Raising a lower bound with many small moment matrices: 5 electrons in 4 orbitals of NC···Cl···SCH₃ with Cl 2.19 Å from C2 and 2.48 Å from S

The reacting complex NC···Cl···SCH₃, with Cl 2.19 Å from C2 and 2.48 Å from S, in a straight line. We keep 5 electrons in 4 localized ROHF/6-31G* orbitals of the doublet, and freeze the other 50. Filled in the mean field: 1 = σ(Cl–C2), 2 = p(Cl). Half filled: 3 = p(S). Empty: 4 = σ*(C2–Cl–S).

Let a_p and b_p remove an up and a down electron from orbital p, and E_pq = a_p†a_q + b_p†b_q. Then H = Σ h_pq E_pq + ½ Σ (pq|rs) (E_pq E_rs − δ_qr E_ps) is defined by these rounded integrals, with h_pq = h_qp and (pq|rs) = (qp|rs) = (rs|pq). Any others are set to zero. That can drop small repulsion integrals. With that and the rounding, this H is only a model of the active space. Energies are in millihartree.
h11 = −2078, h22 = −2008, h33 = −1289, h44 = −1664, h12 = −5, h13 = −9, h14 = 203, h23 = 2, h24 = 3, h34 = 223
(11|11) = 497, (11|22) = 368, (11|33) = 216, (11|44) = 439, (22|22) = 532, (22|33) = 230, (22|44) = 381, (33|33) = 393, (33|44) = 257, (44|44) = 429
(12|12) = 16, (13|13) = 37, (14|14) = 128, (23|23) = 5, (24|24) = 17, (34|34) = 66
(11|13) = −57, (11|14) = 24, (11|34) = −97, (22|13) = 16, (22|14) = −107, (22|23) = −2, (22|34) = −43, (33|13) = 38, (33|14) = −9, (33|34) = 69, (44|13) = −28, (44|14) = −6, (44|34) = −66
(12|23) = 5, (12|24) = −15, (13|14) = −52, (13|34) = 38, (14|34) = −24, (23|24) = −5

E₀ is the lowest energy of this finite-basis H for 5 electrons with total spin 1/2. ⟨H⟩ is linear in the moments γ_pq = ⟨E_pq⟩ and Γ(pq|rs) = ⟨E_pq E_rs⟩ − δ_qr γ_ps, the spin-free one- and two-electron reduced density matrices (RDMs). As H is real, we can take the state to be real, with γ_pq = γ_qp and Γ(pq|rs) = Γ(rs|pq) = Γ(qp|sr). Minimizing ⟨H⟩ over all values of the moments that meet a chosen set of necessary conditions is a semidefinite program, and gives a lower bound (the variational 2-RDM method, or bootstrap).

Our operators are the excitations E_pq, the triplet excitations M_pq = √6 b_p†a_q, the singlet pairs S_pq = b_q a_p + b_p a_q, the triplet pairs T_pq = √6 a_q a_p, the hole pairs S† and T†, and c_p = √2 a_p and c†. The square roots only clear fractions. Averaging a state over all directions of its spin leaves γ and Γ unchanged, so we always do so, for trial states too. Then γ and Γ determine the averages of our operators' products, through ⟨a_p†a_q⟩ = γ_pq/2, ⟨a_p†b_r†b_s a_q⟩ = [2Γ(pq|rs) + Γ(ps|rq)]/6 and ⟨a_p†a_r†a_s a_q⟩ = [Γ(pq|rs) − Γ(ps|rq)]/6, and the same with a and b exchanged.

The N-representability conditions that we impose are:
- Sum rules, two for the number of electrons and one for the total spin: Σ γ_pp = 5, Σ_r Γ(pq|rr) = 4γ_pq and Σ Γ(pq|qp) = −4.
- The square O†O has ⟨O†O⟩ ≥ 0 for every real combination O of the operators in a chosen basis, so that their moment matrix ⟨A†B⟩ is positive semidefinite. It has a block for each type of operator, and the constant 1 counts as type E. Complete blocks give the P (S, T), Q (S†, T†) and G (E, M) conditions.

For a cubic operator O, the three-body terms cancel in the anticommutator {O†, O} = O†O + OO†, which we take as its square. So ⟨{O†, O}⟩ ≥ 0 is one more condition on the same moments (Erdahl). Cubic operators in the basis get blocks of their own, with entries ⟨{A†, B}⟩. The blocks Ec and Ma hold the products E_pq c_r (spin 1/2) and M_pq a_r (spin 3/2), and if complete they give the T2 condition. Sc and Ta hold S_pq c_r (spin 1/2) and T_pq a_r (spin 3/2), and give T1. Not all are independent, as S_pq c_r + S_qr c_p + S_rp c_q = 0.

This H is small enough to diagonalize, so we do that first. To make a trial state, we take the main kets of the exact lowest state, and optimize and round their amplitudes. This trial state, which we don't normalize, gives an upper bound. In its kets, pq creates the singlet pair a_p†b_q† + a_q†b_p†, pp creates a_p†b_p†, and a lone p creates a_p†.
ψ = 500|11 22 3⟩ − 80|22 44 3⟩ + 62|22 34 1⟩ − 37|22 33 4⟩ − 34|22 33 1⟩ + 27|14 22 3⟩ − 16|22 44 1⟩ − 11|11 44 3⟩ − 7|11 22 4⟩ − 6|11 24 3⟩ − 4|11 33 4⟩ − 2|12 44 3⟩
Its energy is U ≈ −6174.848, and its correlation energy, counted from its first ket, is 33. The orbitals hold 1.91, 2.00, 1.01 and 0.08 electrons. By the gap we mean U minus the lower bound, and by a gain or loss a rise or fall of the lower bound. We also use E₀ to judge our progress and decide when to stop.

We start with every linear and quadratic operator in the basis. The bound is then −6176.531.

Small matrices are cheaper than large ones, so instead of enlarging that basis we now choose small sets of operators of one type, and require each set's own moment matrix to be positive semidefinite. Sets may overlap. A step can start a new set, extend one, or merge two, and its cost is the number of new entries below the diagonal. At each step we look for moves that would rule out the current minimizer, and shortlist them by cheap estimates that use ψ. We try each candidate by solving again, and keep the one that gains most for its cost. Those that we show or work through are picked afterwards: the best of each sort of move, and a random sample of the others. Choices are made before rounding, and ties or very near ties are broken arbitrarily. Gains, losses and computed bounds follow from the rounded gaps, so a very small gain or loss shows as zero. Moments, matrix entries, weights and other diagnostics are each rounded from unrounded values, so they can disagree in the last digits, or show as zero when small. Numbers are computed in floating point unless they are called proved. Proved bounds are rounded outwards, and the windows between them come from the printed numbers, as do percentages. By the minimizer we mean the optimal moments, taken near their analytic centre if they aren't unique.

The dual solution is a certificate: it writes ⟨H⟩ as the bound plus nonnegative terms, such as weighted squares. A term's slack is its value in ψ, so the slacks add up to the gap and show where the bound, or ψ, falls short. In a tight certificate, an operator's square can therefore have a large weight only if the operator nearly annihilates ψ. A certificate's split into squares isn't unique, so squares that we quote in different places can come from different splits.

Step 1. The gap is 1.683. We try 18 candidates, and show 5.
Slack in each block or other part of the certificate, leaving out any that rounds to zero: E 0.18, M 0.71, S 0.47, S† 0.31, T† 0.01.
Terms with most slack, taking at most one from each block: the square of M14 − 0.21 M13 + 0.2 M11 − 0.18 M41 + … with weight 76 has 0.70; the square of S34 − 0.64 S44 − 0.61 S14 + 0.25 S13 + … with weight 29 has 0.41.
The minimizer has Γ(13|31) = −0.957 (−0.940 in ψ; coefficient 37 in ⟨H⟩, counting every term with this moment) and γ44 = 0.084 (0.079 in ψ). For A = S13c4, B = S34c1, C = S11c3 and D = S44c3,
⟨{A†, A}⟩ = 4 − 2γ11 − 2γ33 − 2γ44 + 2Γ(11|33) + Γ(11|44) + 2Γ(13|31) + Γ(33|44) = 0.026
⟨{A†, B}⟩ = −2 + γ11 + γ33 + γ44 − Γ(11|33) − Γ(13|31) + Γ(14|41) − Γ(33|44) − Γ(34|43) = −0.040, ⟨{B†, B}⟩ = 4 − 2γ11 − 2γ33 − 2γ44 + Γ(11|33) + Γ(11|44) + 2Γ(33|44) + 2Γ(34|43) = 0.054
⟨{A†, C}⟩ = 2γ14 − 2Γ(11|14) + 2Γ(13|34) = −0.40, ⟨{B†, C}⟩ = 2γ14 − 2Γ(11|14) − 2Γ(13|34) − 2Γ(14|33) = 0.45, ⟨{C†, C}⟩ = 8 − 8γ11 − 4γ33 + 4Γ(11|11) + 4Γ(11|33) = 3.91
⟨{A†, D}⟩ = 2γ14 − 2Γ(13|34) − 2Γ(14|33) − 2Γ(14|44) = 0.41, ⟨{B†, D}⟩ = 2γ14 + 2Γ(13|34) − 2Γ(14|44) = −0.44, ⟨{C†, D}⟩ = 4Γ(14|14) = −1.32, ⟨{D†, D}⟩ = 8 − 4γ33 − 8γ44 + 4Γ(33|44) + 4Γ(44|44) = 3.91
So O = A − 0.8B + 0.1C − 0.1D has ⟨{O†, O}⟩ = −0.075, against 0.023 in ψ.
candidate | a violated O | ⟨{O†, O}⟩ | in ψ | cost | gain
start {E13c4, E43c3, E43c4, E44c3} | E43c4 + 0.6 E43c3 + 0.4 E44c3 + 0.2 E13c4 | −0.025 | 0.027 | 6 | 0.299
start {E22c4, E31c1, E31c4, E34c4} | E31c4 + 0.15 E34c4 − 0.1 E31c1 − 0.04 E22c4 | −0.030 | 0.012 | 6 | 0.387
start {M13a4, M33a4, M41a4} | M41a4 − 0.14 M33a4 + 0.1 M13a4 | −0.022 | 0.036 | 3 | 0.115
start {S11c3, S13c4, S34c1, S44c3} | S13c4 − 0.8 S34c1 + 0.1 S11c3 − 0.1 S44c3 | −0.075 | 0.023 | 6 | 0.812
start {S11c3, S13c4, S44c3} | S13c4 + 0.1 S11c3 − 0.1 S44c3 | −0.033 | 0.0069 | 3 | 0.493
We start {S11c3, S13c4, S44c3}.

Step 2. The gap is 1.190. We try 18 candidates, and show 4.
Terms with most slack: the square of M14 − 0.17 M41 − 0.14 M13 − 0.13 M33 + … with weight 74 has 0.44; the square of S34 − 0.88 S14 − 0.7 S44 + 0.24 S13 + … with weight 26 has 0.31; the square of S14† − 0.31 S11† − 0.14 S22† − 0.12 S13† + … with weight 89 has 0.20.
The minimizer has Γ(34|43) = −0.029 (−0.016 in ψ; coefficient 66 in ⟨H⟩) and γ44 = 0.085 (0.079 in ψ). For A = S34c1, B = S11c3 and C = S44c3,
⟨{A†, A}⟩ = 4 − 2γ11 − 2γ33 − 2γ44 + Γ(11|33) + Γ(11|44) + 2Γ(33|44) + 2Γ(34|43) = 0.052
⟨{A†, B}⟩ = 2γ14 − 2Γ(11|14) − 2Γ(13|34) − 2Γ(14|33) = 0.45, ⟨{B†, B}⟩ = 8 − 8γ11 − 4γ33 + 4Γ(11|11) + 4Γ(11|33) = 3.89
⟨{A†, C}⟩ = 2γ14 + 2Γ(13|34) − 2Γ(14|44) = −0.44, ⟨{B†, C}⟩ = 4Γ(14|14) = −1.28, ⟨{C†, C}⟩ = 8 − 4γ33 − 8γ44 + 4Γ(33|44) + 4Γ(44|44) = 3.89
So O = A − 0.1B + 0.1C has ⟨{O†, O}⟩ = −0.023, against 0.0041 in ψ.
candidate | a violated O | ⟨{O†, O}⟩ | in ψ | cost | gain
add S14c3 to {S11c3, S13c4, S44c3} | S13c4 + 0.9 S14c3 + 0.1 S11c3 − 0.1 S44c3 | −0.019 | 0.0042 | 3 | 0.319
start {E31c1, E34c1, E34c4} | E34c1 + 0.2 E31c1 − 0.16 E34c4 | −0.0042 | 0.024 | 3 | 0.010
start {S11c3, S33c4, S34c1} | S34c1 − 0.8 S33c4 − 0.2 S11c3 | −0.018 | 0.020 | 3 | 0.159
start {S11c3, S34c1, S44c3} | S34c1 − 0.1 S11c3 + 0.1 S44c3 | −0.023 | 0.0041 | 3 | 0.288
We add S14c3 to {S11c3, S13c4, S44c3}.

Step 3. The gap is 0.871. We try 18 candidates, and show 5.
Terms with most slack: the square of M14 − 0.16 M41 − 0.15 M13 − 0.13 M33 + … with weight 57 has 0.32; the square of S44 + 0.74 S14 − 0.65 S34 + 0.31 S33 + … with weight 21 has 0.21.
The minimizer has Γ(11|34) = −0.073 (−0.045 in ψ; coefficient −194 in ⟨H⟩) and Γ(33|34) = −0.029 (−0.024 in ψ; coefficient 138 in ⟨H⟩). For A = S14c3, B = S13c4, C = S33c1 and D = S44c3,
⟨{A†, A}⟩ = 4 − 2γ11 − 2γ33 − 2γ44 + Γ(11|33) + 2Γ(11|44) + 2Γ(14|41) + Γ(33|44) = 0.003
⟨{A†, B}⟩ = −2 + γ11 + γ33 + γ44 − Γ(11|33) − Γ(11|44) − Γ(13|31) − Γ(14|41) + Γ(34|43) = 0.0052, ⟨{B†, B}⟩ = 4 − 2γ11 − 2γ33 − 2γ44 + 2Γ(11|33) + Γ(11|44) + 2Γ(13|31) + Γ(33|44) = 0.063
⟨{A†, C}⟩ = 2γ34 − 2Γ(11|34) − 2Γ(13|41) − 2Γ(33|34) = 0.0161, ⟨{B†, C}⟩ = 2γ34 + 2Γ(13|41) − 2Γ(33|34) = 0.025, ⟨{C†, C}⟩ = 8 − 4γ11 − 8γ33 + 4Γ(11|33) + 4Γ(33|33) = 0.046
⟨{A†, D}⟩ = −4γ14 + 2Γ(14|33) + 4Γ(14|44) = 0.034, ⟨{B†, D}⟩ = 2γ14 − 2Γ(13|34) − 2Γ(14|33) − 2Γ(14|44) = 0.405, ⟨{C†, D}⟩ = −4Γ(14|34) = −0.044, ⟨{D†, D}⟩ = 8 − 4γ33 − 8γ44 + 4Γ(33|44) + 4Γ(44|44) = 3.88
So O = A + 0.7B − 0.7C − 0.1D has ⟨{O†, O}⟩ = −0.014, against 0.0009 in ψ.
candidate | a violated O | ⟨{O†, O}⟩ | in ψ | cost | gain
add S13c2 to {S11c3, S13c4, S14c3, S44c3} | S13c4 + 0.3 S14c3 + 0.08 S11c3 − 0.08 S44c3 + 0.01 S13c2 | −0.00025 | 0.00095 | 4 | 0.009
add S33c1 to {S11c3, S13c4, S14c3, S44c3} | S14c3 + 0.7 S13c4 − 0.7 S33c1 − 0.1 S44c3 | −0.014 | 0.0009 | 4 | 0.149
start {S14c3, S33c1} | S14c3 − 0.3 S33c1 | −0.0024 | 0.0029 | 1 | 0.007
start {S33c2, S34c2, S44c2} | S33c2 + 0.8 S34c2 + 0.2 S44c2 | −0.011 | 0.0011 | 3 | 0.113
start {T12a3, T13a4} | T13a4 − 0.02 T12a3 | −0.0056 | 0.0018 | 1 | 0.059
We start {T12a3, T13a4}.

Step 4. The gap is 0.812. We try 18 candidates, and show 7.
Slack by part: E 0.09, M 0.25, S 0.20, S† 0.17, Sc 0.06, Ta 0.04.
candidate | a violated O | ⟨{O†, O}⟩ | in ψ | cost | gain
add S22c3 to {S11c3, S13c4, S14c3, S44c3} | S13c4 + 0.46 S14c3 + 0.08 S11c3 − 0.08 S44c3 − 0.008 S22c3 | −0.00018 | 0.0010 | 4 | 0.012
add S23c1 to {S11c3, S13c4, S14c3, S44c3} | S13c4 + 0.5 S14c3 + 0.08 S11c3 − 0.08 S44c3 − 0.02 S23c1 | −0.00041 | 0.0011 | 4 | 0.010
add S24c3 to {S11c3, S13c4, S14c3, S44c3} | S13c4 + 0.4 S14c3 + 0.1 S24c3 + 0.08 S11c3 − 0.08 S44c3 | −0.00039 | 0.0013 | 4 | 0.013
add S33c1 to {S11c3, S13c4, S14c3, S44c3} | S14c3 + 0.7 S13c4 − 0.7 S33c1 − 0.1 S44c3 | −0.0082 | 0.00091 | 4 | 0.090
start {M11a3, M11a4, M31a3, M41a3} | M11a3 − 0.6 M11a4 + 0.15 M31a3 − 0.1 M41a3 | −0.023 | 0.0027 | 6 | 0.238
start {M11a3, M11a4, M31a3, M43a4} | M11a3 − 0.6 M11a4 + 0.6 M43a4 + 0.15 M31a3 | −0.013 | 0.015 | 6 | 0.042
start {M13a4, M33a4, M41a4, M43a4} | M43a4 − 0.8 M41a4 − 0.12 M13a4 + 0.1 M33a4 | −0.015 | 0.0048 | 6 | 0.047
We start {M11a3, M11a4, M31a3, M41a3}.

Step 5. The gap is 0.574. We try 18 candidates, and show 5.
The minimizer has Γ(11|34) = −0.065 (−0.045 in ψ; coefficient −194 in ⟨H⟩). For A = S34c1, B = S33c1 and C = S44c3,
⟨{A†, A}⟩ = 4 − 2γ11 − 2γ33 − 2γ44 + Γ(11|33) + Γ(11|44) + 2Γ(33|44) + 2Γ(34|43) = 0.076
⟨{A†, B}⟩ = −4γ34 + 2Γ(11|34) + 4Γ(33|34) = −0.035, ⟨{B†, B}⟩ = 8 − 4γ11 − 8γ33 + 4Γ(11|33) + 4Γ(33|33) = 0.034
⟨{A†, C}⟩ = 2γ14 + 2Γ(13|34) − 2Γ(14|44) = −0.432, ⟨{B†, C}⟩ = −4Γ(14|34) = −0.04, ⟨{C†, C}⟩ = 8 − 4γ33 − 8γ44 + 4Γ(33|44) + 4Γ(44|44) = 3.87
So O = A + 0.9B + 0.1C has ⟨{O†, O}⟩ = −0.014, against 0.0046 in ψ.
candidate | a violated O | ⟨{O†, O}⟩ | in ψ | cost | gain
add S11c4 to {S11c3, S13c4, S14c3, S44c3} | S13c4 + 0.3 S14c3 − 0.18 S11c4 − 0.09 S44c3 + 0.07 S11c3 | −0.00047 | 0.0014 | 4 | 0.008
add S22c3 to {S11c3, S13c4, S14c3, S44c3} | S13c4 + 0.3 S14c3 + 0.08 S11c3 − 0.08 S44c3 − 0.007 S22c3 | −0.00018 | 0.0011 | 4 | 0.010
add S33c1 to {S11c3, S13c4, S14c3, S44c3} | S13c4 − 0.8 S33c1 − 0.1 S44c3 | −0.0077 | 0.0032 | 4 | 0.195
start {S13c4, S33c1, S44c3} | S13c4 − 0.8 S33c1 − 0.1 S44c3 | −0.0077 | 0.0032 | 3 | 0.044
start {S33c1, S34c1, S44c3} | S34c1 + 0.9 S33c1 + 0.1 S44c3 | −0.014 | 0.0046 | 3 | 0.101
We add S33c1 to {S11c3, S13c4, S14c3, S44c3}.

Step 6. The gap is 0.379. We try 18 candidates, and show 5.
Slack by part: E 0.069, M 0.012, S 0.087, S† 0.084, T† 0.002, Ma 0.066, Sc 0.059.
The minimizer has γ44 = 0.0821 (0.0787 in ψ) and Γ(14|43) = −0.0151 (−0.0181 in ψ; coefficient −48 in ⟨H⟩). For A = S34c1, B = S33c4, C = S11c3 and D = S44c3,
⟨{A†, A}⟩ = 4 − 2γ11 − 2γ33 − 2γ44 + Γ(11|33) + Γ(11|44) + 2Γ(33|44) + 2Γ(34|43) = 0.0783
⟨{A†, B}⟩ = 2γ13 − 2Γ(13|33) + 2Γ(14|43) = −0.0138, ⟨{B†, B}⟩ = 8 − 8γ33 − 4γ44 + 4Γ(33|33) + 4Γ(33|44) = 0.0264
⟨{A†, C}⟩ = 2γ14 − 2Γ(11|14) − 2Γ(13|34) − 2Γ(14|33) = 0.441, ⟨{B†, C}⟩ = −4Γ(13|14) = −0.264, ⟨{C†, C}⟩ = 8 − 8γ11 − 4γ33 + 4Γ(11|11) + 4Γ(11|33) = 3.87
⟨{A†, D}⟩ = 2γ14 + 2Γ(13|34) − 2Γ(14|44) = −0.439, ⟨{B†, D}⟩ = 4γ34 − 4Γ(33|34) − 4Γ(34|44) = −0.034, ⟨{C†, D}⟩ = 4Γ(14|14) = −1.22, ⟨{D†, D}⟩ = 8 − 4γ33 − 8γ44 + 4Γ(33|44) + 4Γ(44|44) = 3.86
So O = A − 0.8B − 0.15C + 0.06D has ⟨{O†, O}⟩ = −0.0049, against 0.0015 in ψ.
candidate | a violated O | ⟨{O†, O}⟩ | in ψ | cost | gain
add M12a4 to {M11a3, M11a4, M31a3, M41a3} | M11a3 − 0.53 M11a4 + 0.14 M31a3 − 0.09 M41a3 + 0.03 M12a4 | −0.00013 | 0.0023 | 4 | 0.004
add M13a4 to {M11a3, M11a4, M31a3, M41a3} | M11a3 − 0.3 M11a4 + 0.1 M31a3 − 0.07 M41a3 + 0.04 M13a4 | −0.0018 | 0.00069 | 4 | 0.056
add M41a2 to {M11a3, M11a4, M31a3, M41a3} | M11a3 − 0.53 M11a4 + 0.14 M31a3 − 0.09 M41a3 − 0.005 M41a2 | −0.00015 | 0.0022 | 4 | 0.004
start {S11c3, S33c4, S34c1, S44c3} | S34c1 − 0.8 S33c4 − 0.15 S11c3 + 0.06 S44c3 | −0.0049 | 0.0015 | 6 | 0.018
start {S33c2, S34c2, S44c2} | S33c2 + 0.8 S34c2 + 0.2 S44c2 | −0.0048 | 0.0011 | 3 | 0.051
We start {S33c2, S34c2, S44c2}.

Step 7. The gap is 0.328. We try 18 candidates, and show 7.
The minimizer has γ44 = 0.0814 (0.0787 in ψ) and Γ(14|43) = −0.0160 (−0.0181 in ψ; coefficient −48 in ⟨H⟩). For A = S34c1, B = S33c4, C = S11c3 and D = S44c3,
⟨{A†, A}⟩ = 4 − 2γ11 − 2γ33 − 2γ44 + Γ(11|33) + Γ(11|44) + 2Γ(33|44) + 2Γ(34|43) = 0.0778
⟨{A†, B}⟩ = 2γ13 − 2Γ(13|33) + 2Γ(14|43) = −0.0156, ⟨{B†, B}⟩ = 8 − 8γ33 − 4γ44 + 4Γ(33|33) + 4Γ(33|44) = 0.0281
⟨{A†, C}⟩ = 2γ14 − 2Γ(11|14) − 2Γ(13|34) − 2Γ(14|33) = 0.441, ⟨{B†, C}⟩ = −4Γ(13|14) = −0.270, ⟨{C†, C}⟩ = 8 − 8γ11 − 4γ33 + 4Γ(11|11) + 4Γ(11|33) = 3.87
⟨{A†, D}⟩ = 2γ14 + 2Γ(13|34) − 2Γ(14|44) = −0.440, ⟨{B†, D}⟩ = 4γ34 − 4Γ(33|34) − 4Γ(34|44) = −0.023, ⟨{C†, D}⟩ = 4Γ(14|14) = −1.22, ⟨{D†, D}⟩ = 8 − 4γ33 − 8γ44 + 4Γ(33|44) + 4Γ(44|44) = 3.86
So O = A − 0.7B − 0.14C + 0.06D has ⟨{O†, O}⟩ = −0.0036, against 0.0015 in ψ.
candidate | a violated O | ⟨{O†, O}⟩ | in ψ | cost | gain
add M13a4 to {M11a3, M11a4, M31a3, M41a3} | M11a3 − 0.3 M11a4 + 0.1 M31a3 − 0.07 M41a3 + 0.04 M13a4 | −0.0023 | 0.00069 | 4 | 0.066
add M43a4 to {M11a3, M11a4, M31a3, M41a3} | M11a3 − 0.51 M11a4 + 0.134 M31a3 + 0.1 M43a4 − 0.08 M41a3 | −0.00016 | 0.0018 | 4 | 0.004
add S13c2 to {S11c3, S13c4, S14c3, S33c1, S44c3} | S13c4 + 0.08 S11c3 − 0.08 S44c3 + 0.02 S13c2 | −0.00022 | 0.0014 | 5 | 0.020
add S11c2 to {S33c2, S34c2, S44c2} | S33c2 + S44c2 + 0.9 S34c2 + 0.13 S11c2 | −0.0033 | 0.0018 | 3 | 0.025
add S12c3 to {S33c2, S34c2, S44c2} | S33c2 + 0.8 S34c2 + 0.2 S44c2 − 0.01 S12c3 | −0.00014 | 0.0012 | 3 | 0.003
add S13c2 to {S33c2, S34c2, S44c2} | S33c2 + S34c2 + 0.25 S44c2 + 0.06 S13c2 | −0.0021 | 0.00093 | 3 | 0.026
start {S11c3, S33c4, S34c1, S44c3} | S34c1 − 0.7 S33c4 − 0.14 S11c3 + 0.06 S44c3 | −0.0036 | 0.0015 | 6 | 0.014
We add M13a4 to {M11a3, M11a4, M31a3, M41a3}.

Step 8. The gap is 0.262. We try 18 candidates, and show 6.
Terms with most slack: the square of S13c4 + 0.38 S14c3 − 0.29 S33c1 − 0.09 S44c3 + … with weight 76 has 0.06; the square of S22† + 0.95 S13† − 0.91 S14† + 0.82 S33† + … with weight 19 has 0.041; the square of E14 − 0.5 E24 − 0.31 E21 − 0.25 + … with weight 54 has 0.031.
candidate | a violated O | ⟨{O†, O}⟩ | in ψ | cost | gain
add M33a4 to {M11a3, M11a4, M13a4, M31a3, M41a3} | M11a3 − 0.37 M11a4 + 0.11 M31a3 − 0.076 M41a3 + 0.03 M13a4 + 0.01 M33a4 | −0.00025 | 0.00016 | 5 | 0.011
add S33c4 to {S11c3, S13c4, S14c3, S33c1, S44c3} | S13c4 + 0.6 S14c3 + 0.6 S33c4 + 0.13 S11c3 − 0.06 S44c3 | −0.0025 | 0.0012 | 5 | 0.016
add S12c3 to {S33c2, S34c2, S44c2} | S33c2 + 0.85 S34c2 + 0.2 S44c2 − 0.01 S12c3 | −0.00015 | 0.00091 | 3 | 0.004
add S13c2 to {S33c2, S34c2, S44c2} | S33c2 + S34c2 + 0.24 S44c2 + 0.06 S13c2 | −0.0019 | 0.00088 | 3 | 0.027
add S14c3 to {S33c2, S34c2, S44c2} | S33c2 + 0.84 S34c2 + 0.2 S14c3 + 0.2 S44c2 | −0.00018 | 0.00090 | 3 | 0.003
start {S11c3, S33c4, S34c1, S44c3} | S34c1 − 0.7 S33c4 − 0.14 S11c3 + 0.06 S44c3 | −0.0031 | 0.0015 | 6 | 0.010
We add S13c2 to {S33c2, S34c2, S44c2}.

Step 9. The gap is 0.235. We try 18 candidates, and show 5.
The minimizer has γ44 = 0.0812 (0.0787 in ψ) and γ34 = −0.0458 (−0.0428 in ψ; coefficient 446 in ⟨H⟩). For A = S33c4, B = S34c1, C = S33c1 and D = S11c3,
⟨{A†, A}⟩ = 8 − 8γ33 − 4γ44 + 4Γ(33|33) + 4Γ(33|44) = 0.0265
⟨{A†, B}⟩ = 2γ13 − 2Γ(13|33) + 2Γ(14|43) = −0.0141, ⟨{B†, B}⟩ = 4 − 2γ11 − 2γ33 − 2γ44 + Γ(11|33) + Γ(11|44) + 2Γ(33|44) + 2Γ(34|43) = 0.0747
⟨{A†, C}⟩ = −4γ14 + 4Γ(14|33) = 0.0185, ⟨{B†, C}⟩ = −4γ34 + 2Γ(11|34) + 4Γ(33|34) = −0.0187, ⟨{C†, C}⟩ = 8 − 4γ11 − 8γ33 + 4Γ(11|33) + 4Γ(33|33) = 0.0242
⟨{A†, D}⟩ = −4Γ(13|14) = −0.2619, ⟨{B†, D}⟩ = 2γ14 − 2Γ(11|14) − 2Γ(13|34) − 2Γ(14|33) = 0.4303, ⟨{C†, D}⟩ = 4γ13 − 4Γ(11|13) − 4Γ(13|33) = −0.2536, ⟨{D†, D}⟩ = 8 − 8γ11 − 4γ33 + 4Γ(11|11) + 4Γ(11|33) = 3.868
So O = A − 0.7B + 0.6C + 0.19D has ⟨{O†, O}⟩ = −0.0027, against 0.0020 in ψ.
candidate | a violated O | ⟨{O†, O}⟩ | in ψ | cost | gain
add M31a4 to {M11a3, M11a4, M13a4, M31a3, M41a3} | M11a3 − 0.3 M11a4 − 0.2 M31a4 + 0.1 M31a3 − 0.07 M41a3 + 0.04 M13a4 | −0.0011 | 0.00052 | 5 | 0.034
add S23c1 to {S11c3, S13c4, S14c3, S33c1, S44c3} | S13c4 + 0.4 S14c3 − 0.33 S33c1 − 0.09 S44c3 + 0.054 S11c3 − 0.01 S23c1 | −0.00034 | 0.00072 | 5 | 0.010
add S34c2 to {S11c3, S13c4, S14c3, S33c1, S44c3} | S13c4 − 0.3 S33c1 + 0.2 S14c3 − 0.09 S44c3 + 0.053 S11c3 − 0.04 S34c2 | −0.00016 | 0.00094 | 5 | 0.008
start {S11c3, S33c1, S33c4, S34c1} | S33c4 − 0.7 S34c1 + 0.6 S33c1 + 0.19 S11c3 | −0.0027 | 0.0020 | 6 | 0.003
start {S11c3, S33c4, S34c1, S44c3} | S34c1 − 0.8 S33c4 − 0.14 S11c3 + 0.06 S44c3 | −0.0040 | 0.0017 | 6 | 0.013
We add M31a4 to {M11a3, M11a4, M13a4, M31a3, M41a3}.

Step 10. The gap is 0.201. We try 19 candidates, and show 5.
Slack by part: E 0.046, M 0.010, S 0.009, S† 0.050, T† 0.001, Ma 0.012, Sc 0.073.
The minimizer has Γ(11|13) = 0.0692 (0.0664 in ψ; coefficient −114 in ⟨H⟩) and γ44 = 0.0806 (0.0787 in ψ). For A = S13c4, B = S11c4, C = S44c3 and D = S11c3,
⟨{A†, A}⟩ = 4 − 2γ11 − 2γ33 − 2γ44 + 2Γ(11|33) + Γ(11|44) + 2Γ(13|31) + Γ(33|44) = 0.060498
⟨{A†, B}⟩ = −4γ13 + 4Γ(11|13) + 2Γ(13|44) = −0.01661, ⟨{B†, B}⟩ = 8 − 8γ11 − 4γ44 + 4Γ(11|11) + 4Γ(11|44) = 0.0319
⟨{A†, C}⟩ = 2γ14 − 2Γ(13|34) − 2Γ(14|33) − 2Γ(14|44) = 0.39159, ⟨{B†, C}⟩ = −4Γ(13|14) = −0.2635, ⟨{C†, C}⟩ = 8 − 4γ33 − 8γ44 + 4Γ(33|44) + 4Γ(44|44) = 3.8660
⟨{A†, D}⟩ = 2γ14 − 2Γ(11|14) + 2Γ(13|34) = −0.39020, ⟨{B†, D}⟩ = −4γ34 + 4Γ(11|34) = −0.0188, ⟨{C†, D}⟩ = 4Γ(14|14) = −1.2158, ⟨{D†, D}⟩ = 8 − 8γ11 − 4γ33 + 4Γ(11|11) + 4Γ(11|33) = 3.870
So O = A − 0.2B − 0.093C + 0.07D has ⟨{O†, O}⟩ = −0.000092, against 0.0016 in ψ.
candidate | a violated O | ⟨{O†, O}⟩ | in ψ | cost | gain
add S11c4 to {S11c3, S13c4, S14c3, S33c1, S44c3} | S13c4 + 0.3 S14c3 − 0.25 S11c4 − 0.1 S44c3 + 0.07 S11c3 | −0.00036 | 0.0014 | 5 | 0.013
add S13c2 to {S11c3, S13c4, S14c3, S33c1, S44c3} | S13c4 − 0.08 S44c3 + 0.077 S11c3 + 0.02 S13c2 | −0.00034 | 0.0013 | 5 | 0.029
add S22c4 to {S11c3, S13c4, S14c3, S33c1, S44c3} | S13c4 − 0.3 S33c1 + 0.24 S14c3 − 0.09 S44c3 + 0.056 S11c3 + 0.01 S22c4 | −0.000053 | 0.00086 | 5 | 0.004
add S14c2 to {S13c2, S33c2, S34c2, S44c2} | S14c2 − S34c2 − 0.8 S33c2 − 0.3 S44c2 − 0.06 S13c2 | −0.0029 | 0.00085 | 4 | 0.012
start {S11c2, S33c2, S34c2, S44c2} | S33c2 + 0.9 S34c2 + 0.8 S44c2 + 0.1 S11c2 | −0.0015 | 0.00093 | 6 | 0.006
We add S13c2 to {S11c3, S13c4, S14c3, S33c1, S44c3}.

Step 11. The gap is 0.172. We try 18 candidates, and show 5.
Terms with most slack: the square of S13c4 − 0.31 S33c1 + 0.26 S14c3 − 0.09 S44c3 + … with weight 76 has 0.056; the square of E14 − 0.46 E24 − 0.3 E21 − 0.2 + … with weight 65 has 0.025.
The minimizer has Γ(22|34) = −0.089 (−0.085 in ψ; coefficient −86 in ⟨H⟩) and γ44 = 0.0804 (0.0787 in ψ). For A = S14c2, B = S33c2, C = S34c2 and D = S44c2,
⟨{A†, A}⟩ = 4 − 2γ11 − 2γ22 − 2γ44 + Γ(11|22) + 2Γ(11|44) + 2Γ(14|41) + Γ(22|44) = 0.00402
⟨{A†, B}⟩ = 4Γ(13|43) = −0.01362, ⟨{B†, B}⟩ = 8 − 4γ22 − 8γ33 + 4Γ(22|33) + 4Γ(33|33) = 0.0787
⟨{A†, C}⟩ = −2γ13 + Γ(13|22) + 2Γ(13|44) + 2Γ(14|43) = 0.01586, ⟨{B†, C}⟩ = −4γ34 + 2Γ(22|34) + 4Γ(33|34) = −0.09633, ⟨{C†, C}⟩ = 4 − 2γ22 − 2γ33 − 2γ44 + Γ(22|33) + Γ(22|44) + 2Γ(33|44) + 2Γ(34|43) = 0.1315
⟨{A†, D}⟩ = −4γ14 + 2Γ(14|22) + 4Γ(14|44) = 0.0090, ⟨{B†, D}⟩ = 4Γ(34|34) = 0.0115, ⟨{C†, D}⟩ = −4γ34 + 2Γ(22|34) + 4Γ(34|44) = −0.0642, ⟨{D†, D}⟩ = 8 − 4γ22 − 8γ44 + 4Γ(22|44) + 4Γ(44|44) = 0.204
So O = A − 0.8B − 0.8C − 0.25D has ⟨{O†, O}⟩ = −0.0012, against 0.0021 in ψ.
candidate | a violated O | ⟨{O†, O}⟩ | in ψ | cost | gain
add M12a4 to {M11a3, M11a4, M13a4, M31a3, M31a4, M41a3} | (no short one found with round coefficients and a sizeable violation) | – | – | 6 | 0.002
add S14c2 to {S13c2, S33c2, S34c2, S44c2} | S14c2 − 0.9 S34c2 − 0.7 S33c2 − 0.3 S44c2 − 0.05 S13c2 | −0.0030 | 0.00088 | 4 | 0.013
add S22c1 to {S11c3, S13c2, S13c4, S14c3, S33c1, S44c3} | (no short one found with round coefficients and a sizeable violation) | – | – | 6 | 0.002
add S22c4 to {S11c3, S13c2, S13c4, S14c3, S33c1, S44c3} | (no short one found with round coefficients and a sizeable violation) | – | – | 6 | 0.004
start {S11c3, S14c3, S33c4, S34c1} | S33c4 + 0.7 S14c3 − 0.3 S34c1 + 0.11 S11c3 | −0.0010 | 0.0013 | 6 | 0.001
We add S14c2 to {S13c2, S33c2, S34c2, S44c2}.

Step 12. The gap is 0.159. We try 20 candidates, and show 9.
candidate | a violated O | ⟨{O†, O}⟩ | in ψ | cost | gain
merge {S11c3, S13c2, S13c4, S14c3, S33c1, S44c3} and {S13c2, S14c2, S33c2, S34c2, S44c2} | (no short one found with round coefficients and a sizeable violation) | – | – | 20 | 0.004
add M41a4 to {M11a3, M11a4, M13a4, M31a3, M31a4, M41a3} | (no short one found with round coefficients and a sizeable violation) | – | – | 6 | 0.007
add S11c4 to {S11c3, S13c2, S13c4, S14c3, S33c1, S44c3} | S13c4 − 0.2 S11c4 − 0.15 S33c1 − 0.1 S44c3 + 0.06 S11c3 + 0.014 S13c2 | −0.00020 | 0.0013 | 6 | 0.007
add S23c4 to {S11c3, S13c2, S13c4, S14c3, S33c1, S44c3} | S13c4 − 0.2 S33c1 − 0.086 S44c3 − 0.08 S23c4 + 0.06 S11c3 + 0.02 S13c2 | −0.00025 | 0.0011 | 6 | 0.005
add S24c3 to {S11c3, S13c2, S13c4, S14c3, S33c1, S44c3} | S13c4 − 0.4 S33c1 + 0.26 S14c3 − 0.095 S44c3 + 0.07 S24c3 + 0.05 S11c3 | −0.000088 | 0.00085 | 6 | 0.004
add S33c4 to {S11c3, S13c2, S13c4, S14c3, S33c1, S44c3} | S13c4 + 0.5 S33c4 + 0.3 S14c3 + 0.12 S11c3 − 0.065 S44c3 + 0.015 S13c2 | −0.00036 | 0.0010 | 6 | 0.002
add S11c2 to {S13c2, S14c2, S33c2, S34c2, S44c2} | S14c2 + S44c2 + 0.3 S33c2 + 0.17 S11c2 − 0.09 S13c2 | −0.0015 | 0.00004 | 5 | 0.007
add S44c1 to {S13c2, S14c2, S33c2, S34c2, S44c2} | S34c2 + 0.9 S33c2 − 0.6 S14c2 + 0.27 S44c2 − 0.1 S44c1 + 0.05 S13c2 | −0.00024 | 0.00030 | 5 | 0.001
start {S11c2, S33c2, S34c2, S44c2} | S33c2 + 0.94 S34c2 + 0.83 S44c2 + 0.1 S11c2 | −0.00094 | 0.00048 | 6 | 0.002
We add S11c2 to {S13c2, S14c2, S33c2, S34c2, S44c2}.

Step 13. The gap is 0.152. We try 19 candidates, and show 5.
candidate | a violated O | ⟨{O†, O}⟩ | in ψ | cost | gain
merge {S11c3, S13c2, S13c4, S14c3, S33c1, S44c3} and {S11c2, S13c2, S14c2, S33c2, S34c2, S44c2} | (no short one found with round coefficients and a sizeable violation) | – | – | 25 | 0.010
add M41a2 to {M11a3, M11a4, M13a4, M31a3, M31a4, M41a3} | (no short one found with round coefficients and a sizeable violation) | – | – | 6 | 0.003
add S22c3 to {S11c3, S13c2, S13c4, S14c3, S33c1, S44c3} | (no short one found with round coefficients and a sizeable violation) | – | – | 6 | 0.008
add S33c4 to {S11c3, S13c2, S13c4, S14c3, S33c1, S44c3} | S13c4 + 0.5 S33c4 + 0.3 S14c3 + 0.12 S11c3 − 0.06 S44c3 + 0.015 S13c2 | −0.00040 | 0.0011 | 6 | 0.003
add S11c4 to {S11c2, S13c2, S14c2, S33c2, S34c2, S44c2} | S33c2 + 0.93 S34c2 + 0.76 S44c2 − 0.1 S11c4 + 0.087 S11c2 | −0.00028 | 0.00029 | 6 | 0.002
We add S22c3 to {S11c3, S13c2, S13c4, S14c3, S33c1, S44c3}.

Steps 14 to 16, showing only what we keep:
step | gap | choice | cost | gain
14 | 0.144 | add M41a4 to {M11a3, M11a4, M13a4, M31a3, M31a4, M41a3} | 6 | 0.007
15 | 0.137 | add S11c4 to {S11c3, S13c2, S13c4, S14c3, S22c3, S33c1, S44c3} | 7 | 0.008
16 | 0.129 | add S22c4 to {S11c3, S11c4, S13c2, S13c4, S14c3, S22c3, S33c1, S44c3} | 8 | 0.008

We stop here, because the gap meets our target of 0.122. We did try 18 more candidates, which would have gained up to 0.011, but we leave them out. We end with 4 sets and 73 entries, for which the bound is −6174.969 and the gap is 0.121:
set | loss if removed
M11a3, M11a4, M13a4, M31a3, M31a4, M41a3, M41a4 | 0.340
S11c2, S13c2, S14c2, S33c2, S34c2, S44c2 | 0.088
S11c3, S11c4, S13c2, S13c4, S14c3, S22c3, S22c4, S33c1, S44c3 | 1.007
T12a3, T13a4 | 0.000
Merging all the sets of each type would take 113 entries and leave a gap of 0.110.

Completing every cubic block would leave a gap of 0.039.

The sum-of-squares certificate for the conditions that we chose, rounded to rational numbers and verified in exact arithmetic, proves E₀ ≥ −6174.969. These are some of its main squares:
weight | operator | slack
142 | S11† + 0.18 S14† + 0.16 S44† − 0.16 S34† + … | 0.002
72 | E14 + 0.18 E33 + 0.16 E41 − 0.28 + … | 0.006
79 | S13c4 − 0.34 S33c1 + 0.3 S14c3 − 0.1 S44c3 + … | 0.045
41 | M11a3 − 0.36 M11a4 + 0.11 M31a3 − 0.08 M41a3 + … | 0.005
20 | S34c2 + 0.96 S33c2 − 0.28 S14c2 + 0.27 S44c2 + … | 0.007
8.2 | S44c2 + 0.84 S14c2 + 0.27 S33c2 + 0.17 S11c2 + … | 0.0005
To see why M11a4 and M31a3 go together, note that M11a4|22 34 1⟩ = M31a3|11 22 3⟩. These kets have amplitudes 62 and 500 in ψ, so they cancel in M11a4 − 0.12 M31a3. Its square averages to 0.048 in ψ, against 0.10 for M11a4 alone.
Since S14c2 takes an electron from the nearly empty σ*(C2–Cl–S), and its adjoint puts an electron into the nearly full p(Cl), both nearly annihilate ψ, and its square averages to only 0.0031 there.
Note that S44c2|22 44 3⟩ = S11c2|11 22 3⟩. These kets have amplitudes −80 and 500 in ψ, so they cancel in S44c2 + 0.16 S11c2. Its square averages to 0.0079 in ψ, against 0.20 for S44c2 alone.

With the trial state, we have proved −6174.969 ≤ E₀ ≤ −6174.847, a window of 0.122, or 0.37% of ψ's correlation energy. Our earlier diagonalization gave E₀ ≈ −6174.875, so the lower bound is off by 0.094 and the upper by 0.028.